The one-dimensional soft-Coulomb model of [Li–He–H–H]³⁺

Four electrons on a continuous line repel by w(r) = 1/√(r² + 1), in atomic units. Fixed nuclei of charges 3, 2, 1 and 1 at x = −6, −2, 2 and 6 attract each with v(x) = −3/√((x + 6)² + 1) − 2/√((x + 2)² + 1) − 1/√((x − 2)² + 1) − 1/√((x − 6)² + 1). E is the lowest singlet, and E′ the lowest triplet. Nuclear repulsion is not included.

Bounds, including those on v, orbital energies and Onsager's cost, are rounded outwards (lower ones down, upper ones up). Gaps and the percentage recovered come from the printed numbers.

Cutting the line at ±14 with Neumann conditions can only lower E, and v ≥ −0.651 outside. With one, two, three or four electrons out there, their repulsion dropped and the rest bounded as below, the energy is at least −7.426 − 0.651 = −8.077, −5.444 − 2 × 0.651 = −6.746, −3.059 − 3 × 0.651 = −5.012 or −4 × 0.651 = −2.604. So a lower bound for |x| < 14 holds on the whole line, up to −8.077.

At the nuclei, v(−6) = −3 − 2/√17 − 1/√65 − 1/√145 = −3.692, v(−2) = −3/√17 − 2 − 1/√17 − 1/√65 = −3.094, v(2) = −3/√65 − 2/√17 − 1 − 1/√17 = −2.100 and v(6) = −3/√145 − 2/√65 − 1/√17 − 1 = −1.740. Inside the cuts, orbitals 1 to 5 have energies of at least −3.059, −2.631, −2.164, −1.880, −1.695. Dropping w gives E ≥ −2 × 3.059 − 2 × 2.631 = −11.380.

Onsager: w is positive definite, so the four electrons with countercharges 1.7, 1.3, 0.4 and 0.1 at −6, −2, 2 and 6 have energy ≥ 0, self-terms included. In place of their repulsion, v becomes −1.3/√((x + 6)² + 1) − 0.7/√((x + 2)² + 1) − 0.6/√((x − 2)² + 1) − 0.9/√((x − 6)² + 1), at a cost of ½(4 + 1.7² + 1.3² + 0.4² + 0.1²)w(0) + 2.77w(4) + 0.81w(8) + 0.17w(12) ≤ 5.162. The new levels inside the cuts give E ≥ −2 × 1.254 − 2 × 1.043 − 5.162 = −9.756, recovering 63% of w's effect (about 2.56).

A preliminary trial state gives E ≤ −8.81. Bazley's inequality w ≥ P[P(w + c)⁻¹P]⁻¹P − c holds for any projection P and shift c > 0. If P keeps the orbital products with energy under the cutoff −8.81 + 6c, all others stay at or above −8.81, and a finite matrix gives the bound. Projected singly, the pairs in the orbitals (1,1,2,2), even or odd under exchange, would trade means for harmonic means:
pair | number | ⟨w⟩ | 1/⟨1/(w + 0.02)⟩ − 0.02
(1,1) even | 1 | 0.774 | 0.710
(1,2) odd | 3 | 0.318 − 0.020 ≈ 0.298 | 0.270
(1,2) even | 1 | 0.318 + 0.020 ≈ 0.338 | 0.284
(2,2) even | 1 | 0.705 | 0.594
First order is about −11.380 + 0.774 + 3 × 0.298 + 0.338 + 0.705 ≈ −8.669. The cutoff −8.69 keeps 97 singlets and gives −8.838. The best trial state's main configurations in the first eight orbitals have these uncertified weights.
orbitals | energy | in that matrix's lowest state | in the best trial state
(1,1,2,2) | −2 × 3.059 − 2 × 2.631 = −11.380 | 0.6543 | 0.6483
(1,1,2,4) | −2 × 3.059 − 2.631 − 1.880 = −10.629 | 0.2184 | 0.2220
(1,1,2,3) | −2 × 3.059 − 2.631 − 2.164 = −10.913 | 0.0721 | 0.0712
(1,1,2,5) | −2 × 3.059 − 2.631 − 1.695 = −10.444 | 0.0231 | 0.0232
(1,2,2,3) | −3.059 − 2 × 2.631 − 2.164 = −10.485 | 0.0137 | 0.0126
(1,2,2,5) | −3.059 − 2 × 2.631 − 1.695 = −10.016 | 0.0028 | 0.0031
(1,1,3,5) | −2 × 3.059 − 2.164 − 1.695 = −9.977 | 0.0024 | 0.0027
all others | – | 0.0132 | 0.0169

Rayleigh–Ritz with walls at ±14 gives upper bounds, and gaps are relative to w's effect, 2.56.
c | cutoff | Neumann states | lower | upper | gap | time
0.02 | −8.69 | 97 | −8.838 | −8.814 | 0.94% | 70 ms
0.15 | −7.91 | 261 | −8.8270 | −8.8170 | 0.39% | 0.12 s
0.3 | −7.01 | 691 | −8.8224 | −8.8180 | 0.17% | 0.31 s
At the fixed cutoff −7.91, c = 0.0075 gives −8.8302, c = 0.075 gives −8.8284, c = 0.15 gives −8.8270 and c = 0.165 gives only the omitted states' −7.91 − 6 × 0.165 = −8.9. Altogether −8.8224 ≤ E ≤ −8.8180.

The same method encloses the other state.
state | bound without w (inside the cuts) | main orbitals and weight | lower | upper | minus E
lowest triplet | −10.913 | (1,1,2,4), 57% | −8.7275 | −8.7232 | [0.0905, 0.0992]

Moving the four nuclei gives:
spacings | nuclear repulsion | that plus E | E′ − E
3, 3, 3 | 9w(3) + 5w(6) + 3w(9) = 3.9993 | [−5.6961, −5.6920] | [0.1194, 0.1275]
3.5, 3.5, 3.5 | 9w(3.5) + 5w(7) + 3w(10.5) = 3.4640 | [−5.7403, −5.7360] | [0.0997, 0.1110]
4, 4, 4 | 9w(4) + 5w(8) + 3w(12) = 3.05213 | [−5.7703, −5.7658] | [0.0905, 0.0992]
4.5, 4.5, 4.5 | 9w(4.5) + 5w(9) + 3w(13.5) = 2.7261 | [−5.7970, −5.7892] | [0.0802, 0.0959]
5.5, 5.5, 5.5 | 9w(5.5) + 5w(11) + 3w(16.5) = 2.2441 | [−5.8399, −5.8312] | [0.0741, 0.0919]
The total falls at each step outwards.